A band-filling lower bound for the Kondo lattice model on the square bilayer at n = 1

Spin-½ electrons move on an infinite two-dimensional lattice with sites A and B in each cell. Each site i also has a localized spin ½, labelled i′. Each cell's bonds, with the far end's cell offset in brackets, are of two types:
  α: A–A(1,0), B–B(1,0), A–A(0,1), B–B(0,1)
  β (between the layers): A–B
Each site has five bonds.

  H = −Σ_bonds t T_ij + Σ_sites J_K S_i·S_i′,

with T_ij = Σ_σ (c†_iσ c_jσ + h.c.), n_i = n_i↑ + n_i↓ and S_i the spin at i. Here t = 1 and J_K = 4. There is n = 1 electron per site, and e is the ground-state energy per site. How well does Pauli's principle for composite fermions bound e?

Bounds are rounded outwards (lower ones down, upper ones up). Gaps and percentages come from the printed numbers.

All sites are equivalent, so a ground state averaged over lattice symmetries and spin rotations has ⟨n_iσ⟩ = 1/2. Let F_i = (S_i′·σ)c_i, with σ the Pauli matrices, and y = S_i·S_i′. Summed over spin, c†F = 2y and F†F = (3/4)n_i − 2y. The mean anticommutators are 1 for c and 3/4 − 2⟨y⟩ for F, with no cross term, and ⟨y⟩ ≥ −3/4 makes the latter at most 9/4. For any μ and λ, H − (μ − 3λ/4)N is a quadratic form in (c, F), and each level ε of the hopping matrix gives it the block [[ε − μ, 1 + λ/2], [1 + λ/2, λ]]. Since 0 ≤ A†A ≤ {A, A†} for any sum A of these operators, the matching block of occupations lies between 0 and diag(1, 9/4). Its least energy f is the sum of the negative eigenvalues of that diagonal matrix times the form's block. They solve E² − τE + D = 0, with τ the product's trace and D its determinant. With both spins,
  e ≥ μ − 0.75λ + 2 avg f(ε),
where avg is the mean over the levels.

At wave vector k the levels solve ε² + (4 cos k₁ + 4 cos k₂)ε + 3 + 2 cos 2k₁ + 4 cos(k₁ + k₂) + 4 cos(k₁ − k₂) + 2 cos 2k₂ = 0. Let w sum the products of t over the walks of j steps from A to each site. By j:
    1: 1 on A(−1,0), A(0,−1), B, A(0,1), A(1,0). Σw² = 5.
    2: 5 on A; 2 on A(−1,−1), B(−1,0), A(−1,1), B(0,−1), B(0,1), A(1,−1), B(1,0), A(1,1); 1 on A(−2,0), A(0,−2), A(0,2), A(2,0). Σw² = 61.
    3: 13 on B; 12 on 4 sites; 6 on 4 sites; 3 on 12 sites; 1 on 4 sites. Σw² = 1001.
    4: 61 on A; 40 on 4 sites; 36 on 4 sites; 22 on 4 sites; 12 on 8 sites; 6 on 4 sites; 4 on 12 sites; 1 on 4 sites. Σw² = 18733.
    5: 221 on B; 195 on 4 sites; 140 on 4 sites; 90 on 4 sites; 80 on 8 sites; 35 on 4 sites; 30 on 4 sites; 20 on 8 sites; 10 on 8 sites; 5 on 12 sites; 1 on 4 sites. Σw² = 375745.
    6: 1001 on A; 786 on 4 sites; 690 on 4 sites; 480 on 4 sites; 360 on 8 sites; 210 on 4 sites; 170 on 4 sites; 150 on 8 sites; 60 on 8 sites; 51 on 4 sites; 30 on 8 sites; 20 on 4 sites; 15 on 8 sites; 6 on 12 sites; 1 on 4 sites. Σw² = 7858225.
The moment M_j = avg ε^j is (−1)^j w at the start, and M_2j = Σw². So M_2 = 5, M_4 = 61, M_6 = 1001 and M_8 = 18733, and odd ones vanish.

A site's |t| add up to 5, so x = ε/5 lies in [−1, 1], and any polynomial p(x) ≤ f there gives a bound. It suffices that p ≤ 0, p ≤ τ and p² − τp + D ≥ 0, which exact root isolation confirms. The mean of x^j is M_j/5^j.
  μ = −0.8, λ = 0.3: τ = ε + 1.475, D = 0.675ε − 2.435625, p = −1.519x² + 2.424x − 1.016, and −1.025 + 2(−1.016 − 1.519 × 0.2) gives e ≥ −3.6646.
  μ = −0.7, λ = 0.3: τ = ε + 1.375, D = 0.675ε − 2.503125, p = 0.324x⁴ − 0.073x³ − 1.7x² + 2.493x − 1.045, and −0.925 + 2(−1.045 − 1.7 × 0.2 + 0.324 × 0.0976) gives e ≥ −3.6318.
  μ = −0.6, λ = 0.3: τ = ε + 1.275, D = 0.675ε − 2.570625, p = −0.376x⁶ − 0.097x⁵ + 0.758x⁴ + 0.002x³ − 1.789x² + 2.551x − 1.09, and −0.825 + 2(−1.09 − 1.789 × 0.2 + 0.758 × 0.0976 − 0.376 × 0.064064) gives e ≥ −3.6209.
For the last, with each entry rounded from its exact value:
ε | τ | D | roots | f | p
−5 | −3.725 | −5.946 | −4.931, 1.206 | −4.931 | −4.953
−3.75 | −2.475 | −5.102 | −3.813, 1.338 | −3.813 | −3.814
−2.5 | −1.225 | −4.258 | −2.765, 1.540 | −2.765 | −2.768
−1.25 | 0.025 | −3.414 | −1.835, 1.860 | −1.835 | −1.837
0 | 1.275 | −2.571 | −1.088, 2.363 | −1.088 | −1.090
1.25 | 2.525 | −1.727 | −0.560, 3.085 | −0.560 | −0.561
2.5 | 3.775 | −0.883 | −0.221, 3.996 | −0.221 | −0.223
3.75 | 5.025 | −0.039 | −0.008, 5.033 | −0.008 | −0.032
5 | 6.275 | 0.804 | 0.131, 6.144 | 0 | −0.041

Upper bounds come from trial states. Uncorrelated sites, filled at random so as to minimize just the on-site terms, have energy −3. A Fermi sea among frozen local spins (hardly any net spin) gives e ≤ −2.1941. Separate strips holding 3/5 of the bonds, in matrix-product states of bond dimension 120, give e ≤ −3.2515. A gap is the distance from a lower bound to −3.2515, relative to the energy −3 + 3.2515 = 0.2515 gained over the uncorrelated sites.

Higher degrees use longer walks:
highest degree allowed | μ | λ | lower bound | gap | seconds
2 | −0.8 | 0.3 | −3.6646 | 164% | 0.2
4 | −0.7 | 0.3 | −3.6318 | 151% | 0.2
6 | −0.6 | 0.3 | −3.6209 | 147% | 0.2
8 | −0.58 | 0.28 | −3.6165 | 145% | 0.2
12 | −0.6 | 0.29 | −3.6157 | 145% | 0.3
16 | −0.61 | 0.3 | −3.6152 | 145% | 0.4
24 | −0.62 | 0.3 | −3.6149 | 144% | 0.7

Bounding the two parts of H separately gives −1.8534 for the free band (at degree 24) and −3 for the on-site term, or −4.8534 together, a gap of 637%. The table's last row closes 77% of that. With λ = 0, which leaves out the identity for F†F, degree 24 gives −3.6711 in place of −3.6149.

Anderson's bound instead spreads one cell of H over equivalent terms of an operator h on the sites A00 B00 A01 A10, numbered from 1, and takes its lowest level over all particle numbers. Sites are named by position, so B10 is site B of cell (1,0). The best weights round to
  h = −4(T_13 + T_14)/2 − T_12 + 7.79 S_1·S_1′ + 0.21(S_3·S_3′ + S_4·S_4′)/2.
With 0, 1, 2, … electrons the lowest levels are about 0.00, −7.11, −7.72, −7.780, −7.782, −7.780, −7.72, −7.11, 0.00. The proved minimum gives e ≥ −7.7816/2 = −3.8908.
Below, n varies, and new upper bounds are from mean-field states or uncorrelated sites.
n | separate parts | degree 24 | cluster | upper bound
1/4 | −1.6715 | −1.4039 | −1.7622 | −1.0098
1/2 | −2.9499 | −2.3907 | −2.9190 | −1.6080
3/4 | −3.9981 | −3.1239 | −3.6114 | −2.2500
1 | −4.8534 | −3.6149 | −3.8908 | −3.2515
The cluster never beats the degree-24 bound here.

Result: −3.6149 ≤ e ≤ −3.2515, a gap of 144%. The lower bound comes from band filling at degree 24, by a separate certificate that is not shown.